Is there a gap in a weighted Motzkin chain?

Each site of an infinite chain has the states |0⟩, |u⟩, |d⟩, and H = Σhᵢ, where hᵢ acts on 2 consecutive sites as P₁ + P₂ + P₃, with orthogonal projectors on
P₁: 2|0u⟩ − 3|u0⟩
P₂: 2|d0⟩ − 3|0d⟩
P₃: |00⟩ − 2|ud⟩
Bound Δ, the infimum of the positive spectrum over all finite defects and domain walls between zero-energy states.

All bounds are rounded outwards (lower ones down, upper ones up). The percentage width comes from the printed bounds, as does the percentage after “at least”, which is rounded down.

The moves conserve the count N(u) − N(d). Up to period 3, the repeating patterns on which no term acts are u and d.

Upper bounds. H maps a finite defect in such patterns only to other shapes and positions of it, and any positive level among these is at least Δ (z is the Bloch phase per step, tried at ±1). A search of hundreds of defects for low levels gave this example:
- …uuu 0 uuu… only hops, in steps of 1. On it 13H = 13 − 6z − 6z⁻¹. At z = 1 this is 1/13.

On 3 sites, h₁+h₂ splits the strings on which it acts into connected classes:
000 0ud u0d ud0: [[26,−26,0,−26], [−26,72,−30,0], [0,−30,90,−30], [−26,0,−30,72]]/65, eigenvalues 0, 58/65, 72/65, 2
00u 0u0 u00 uud udu (and 1 more with this spectrum): [[33,−30,0,0,−26], [−30,65,−30,0,0], [0,−30,58,−26,0], [0,0,−26,52,0], [−26,0,0,0,52]]/65, characteristic polynomial x(4225x⁴ − 16900x³ + 23605x² − 13410x + 2516), eigenvalues 0, 0.375, 0.852, 1.15, 1.63
0uu u0u uu0 (and 1 more with this spectrum): [[4,−6,0], [−6,13,−6], [0,−6,9]]/13, eigenvalues 0, 7/13, 19/13
0du d0u du0: [[9,−6,0], [−6,8,−6], [0,−6,9]]/13, eigenvalues 0, 9/13, 17/13

Lower bounds. Let εₘ be the least nonzero level of m consecutive terms with open ends. Terms more than 1 apart commute, so their products are ≥ 0, and ‖h‖ ≤ 1. Squaring the block and adding its translates, as Knabe did, then gives Δ ≥ (mεₘ − 1)/(m − 1), which no length below makes positive. More flexibly, a semidefinite program makes Σᵢⱼhᵢhⱼ/(m − |i − j|) − γΣhᵢ/m + Y⊗1 − 1⊗Y ≥ 0 on the block, where Y acts on the excited states of m − 1 terms, within each class of strings that they connect. Over all translates Y cancels and only distant products are missing, so H² ≥ γH and Δ ≥ γ.
m | largest matrix | εₘ ≥ | in the class of | unknowns in Y | γ | seconds
2 | 5 | 0.3745 | 00u | 3 | fails (≈ −0.24) | 0.02
3 | 12 | 0.2176 | 000u | 35 | 0.00265 | 0.07
4 | 30 | 0.1520 | 0000u | 300 | 0.0377 | 0.2
5 | 76 | 0.1187 | 00000u | 2394 | 0.0449 | 4
6 | 196 | 0.0993 | 000000u | – | not run | 0.2

What mattered at m = 4. Each version of that inequality is limited by a worst block state (uncertified), whose products at distance 0, 1, … add up to about the best γ, in units of its energy. With Y = 0 it has 14, 36, 36, 14% of its energy on successive terms (averaged over degenerate states), whereas Y forces equal shares.
version | % of its energy in the leading parts of h | products by distance | γ
Y = 0 | P₁: 43, P₂: 43, P₃: 14 | 1.000, −1.152, 0.037, 0.002 | none
no products beyond distance 1 | P₁: 43, P₂: 43, P₃: 14 | 1.000, −1.039 | none
full | P₁: 44, P₂: 44, P₃: 12 | 1.0000, −0.9856, 0.0229, 0.0005 | 0.0377

So 0.0449 ≤ Δ ≤ 1/13, a width of 42% of the upper bound. The level ε₆ exceeds Δ by at least 29%.